Umbrella motion of the cyanomethyl radical

Let x measure the pyramidal distortion at the C of CH₂ in the cyanomethyl radical (SMILES [CH2]C#N), as mass-weighted distance from planarity along a relaxed path, in units of 0.48 √u Å. In cm⁻¹, on the whole line,

H = −73.2 d²/dx² + V, V = 1509x² + 82x⁴.

V was fitted to B3LYP/def2-TZVPP energies for |x| ≤ 1.4 (rms error 2 cm⁻¹); the rounded numbers define H. Bound the lowest even and odd levels, E₀ and E₁, and their difference δ. All claims are about this model, not about experiment.

Bounds, including derived ones and any figure marked "at most", are rounded outwards (lower ones down, upper ones up). Widths, ratios and the percentage come from the printed numbers.

V has a single minimum, at x = 0, with harmonic quantum 664.7. A tangent to V as a function of x² is an oscillator that lies under it:

V ≈ −0.82 + 1525.4x² + 82(x² − 0.1)².

Dropping the last term gives E₀ ≥ 333.33, from −0.820 + √(73.2·1525.4). That falls short of the best upper bound below by 0.58% of the zero-point energy, 335.3. The tangent at x² = 0.3 gives E₁ ≥ 1005.80, from −7.380 + 3√(73.2·1558.2).

Bazley and Fox keep part of what was dropped: R² ≥ RPR for any projector P. For that take

V = −99.22 + 1689.4x² + 82(x² − 1.1)².

Its oscillator has states |n⟩ at −99.22 + 351.659(2n + 1), and R = x² − 1.1 has ⟨n|R|n⟩ = 0.1041(2n + 1) − 1.1 and ⟨n + 2|R|n⟩ = 0.1041√((n + 1)(n + 2)). The rest of V is 82R². With P on the first N states of a given parity, only finitely many levels move. For N = 1, R|0⟩ = −0.9959|0⟩ + 0.1472|2⟩, so the even block is

[333.77, −12.02; −12.02, 1660.85],

with lowest eigenvalue at least 333.66; the first unmoved even level is 3066. The smaller of the two bounds E₀, and is already above the tangent bound. Upper ends in the table are Ritz values in the same N + 1 states.

N | E₀ | E₁ | δ | width/final δ | time
1 | [333.6, 335.3] | [1006.4, 1011.6] | [671.1, 678.0] | 0.010 | 7 ms
2 | [335.2746, 335.2771] | [1011.5119, 1011.5177] | [676.2348, 676.2431] | 1.2×10⁻⁵ | 7 ms
3 | [335.276958, 335.277019] | [1011.51714, 1011.51760] | [676.24012, 676.24065] | 7.8×10⁻⁷ | 7 ms
4 | [335.27701766, 335.27701778] | [1011.51759272, 1011.51759300] | [676.24057, 676.24058] | 1.5×10⁻⁸ | 9 ms
5 | [335.277017764, 335.277017774] | [1011.51759290, 1011.51759300] | [676.24057, 676.24058] | 1.5×10⁻⁸ | 8 ms

The two brackets separate at N = 1. At N = 2 the lower bound on E₀ is off by at most 0.0025 and the upper one by at most 8.3×10⁻⁵. The last row also gives E₂ in [1698.8783, 1698.8784] and E₃ in [2396.8806, 2396.8807]. So the fundamental of the cyanomethyl radical is 1.017 times the harmonic one, and the next spacing, in [687.36070, 687.36081], is provably larger than δ.

With the same V and other masses, and R chosen afresh for each:

change | kinetic coefficient | N | E₀ | δ | lower end/676.24057
D for H throughout | 43.6 | 4 | [258.249, 258.250] | [519.92, 519.93] | 0.769
T for H throughout | 33.7 | 4 | [226.861, 226.862] | [456.37, 456.38] | 0.675

Gaps and ratios use the printed bounds unless stated. Intermediate decimals and uncertified values are each rounded from full precision. The final bounds are the row N = 5, and the worked block is the row N = 1.